Twelve s and d bosons between the U(5) and SU(3) limits: the lowest L = 8 level

In the interacting boson model of a nucleus, twelve bosons occupy one s and five d states. With n_d the number of d bosons, d̃_m = (−1)^m d_(−m) and T_k = [d† × d̃] coupled to rank k,
H = 60 n_d − Q·Q, Q = d†s + s†d̃ − (√7/2) T₂,
in units of the quadrupole strength. Bound E, the lowest energy with angular momentum L = 8.

After allowing for any numerical error, bounds are rounded outwards (lower ones down, upper ones up), and gaps come from the printed numbers. In the pair matrices, diagonal elements are rounded down, and the others away from zero.

Q is a generator of SU(3), and Q·Q = C/2 − 3L(L + 1)/8, with the Casimir C = λ² + μ² + λμ + 3λ + 3μ. So at L = 8, H = f − 0.5 C, with f = 60 n_d + 27, and E is at least the sum of the parts' minima. This L needs n_d ≥ 4, so f ≥ 267. With C ≤ 24·27 (at λ = 24, μ = 0), E ≥ 267 − 324 ≥ −57.00.

H is also a sum over 66 pairs, once one-body terms are shared among 11 partners. On the pair states (s², d²) of spin 0, (sd, d²) of spin 2 and d² of spin 4, the pair Hamiltonian, rounded so that its lowest eigenvalues can only fall, is [−0.9091, −4.4722; −4.4722, 6.909], [2.75, 3.7417; 3.7417, 11.159] and 9.409, with lowest eigenvalues ≥ −2.9399, 1.3261 and 9.409. So E ≥ 66·(−2.9399) ≥ −194.04. Fixing ⟨L·L⟩ = 72 gives −30.65. That optimum is no state, since its unrounded moments give ⟨|d†s − s†d̃|²⟩ ≈ −45 and ⟨T₃·T₃⟩ ≈ −0.73.

Squares of one-body operators can't be negative, so they can be subtracted from H first, as can any multiple of L·L − 72, which vanishes in this sector. The best choice, rounded, is O₁†·O₁ + 1.124 (L·L − 72), with O₁ = −0.46 d†s + 1.46 s†d̃ + 0.11 (√7/2) T₂. The pair matrices become [0.1247, −1.4687; −1.4687, 19.9633], [0.728, 3.5359; 3.5359, 17.5207] and 0.0135, with lowest eigenvalues ≥ 0.0165, 0.0138 and 0.0135. So E ≥ 66·0.0135 ≥ 0.89. Unrounded, the bound is 1.06. Reoptimized, it falls to −30.20 without the squares of rank 2, while any other one kind can be left out to these digits.

The lowest L = 8 states of the three symmetry limits, and diagonalization (186 states), give upper bounds. The relaxations' moments are uncertified.
source | bound on E | ⟨n_d⟩ | ⟨n_d²⟩ | ⟨Q·Q⟩
U(5) vibrator | ≤ 119.01 | 4.00 | 16.00 | 121.00
O(6) γ-soft rotor | ≤ 174.74 | 6.15 | 40.23 | 194.50
SU(3) rotor | ≤ 193.44 | 8.17 | 69.18 | 297.00
diagonalization | ≤ 76.29 | 4.79 | 24.00 | 211.18
with squares (40 ms) | ≥ 1.06 | 1.90 | 18.99 | 112.68
pairs and L·L (30 ms) | ≥ −30.65 | 2.31 | 27.68 | 169.05
So 1.06 ≤ E ≤ 76.29, with the lower bound from the unrounded squares, which aren't printed. Relative to the quadrupole energy 211.18, the gaps are 63% for the separate Casimirs, 51% for pairs with ⟨L·L⟩ fixed and 36% with squares. Those last two fix only the mean of L·L, and mixing 3/25 of the true L = 24 level into the L = 0 one meets that at the energy (3/25)·621.00 + (22/25)·(−77.91) ≈ 5.96, which no positivity condition could exclude.

Two lower bounds and the upper bound, for even L up to 8:
L | Casimirs | with squares | E ≤
0 | −324.00 | −78.67 | −77.91
2 | −261.75 | −72.31 | −46.33
4 | −196.50 | −57.04 | −10.74
6 | −128.25 | −32.58 | 30.11
8 | −57.00 | 1.06 | 76.29
E(2) − E(0) lies between 5.60 and 32.34, and the ratio [E(4) − E(0)]/[E(2) − E(0)] between 0.66 and 12.00.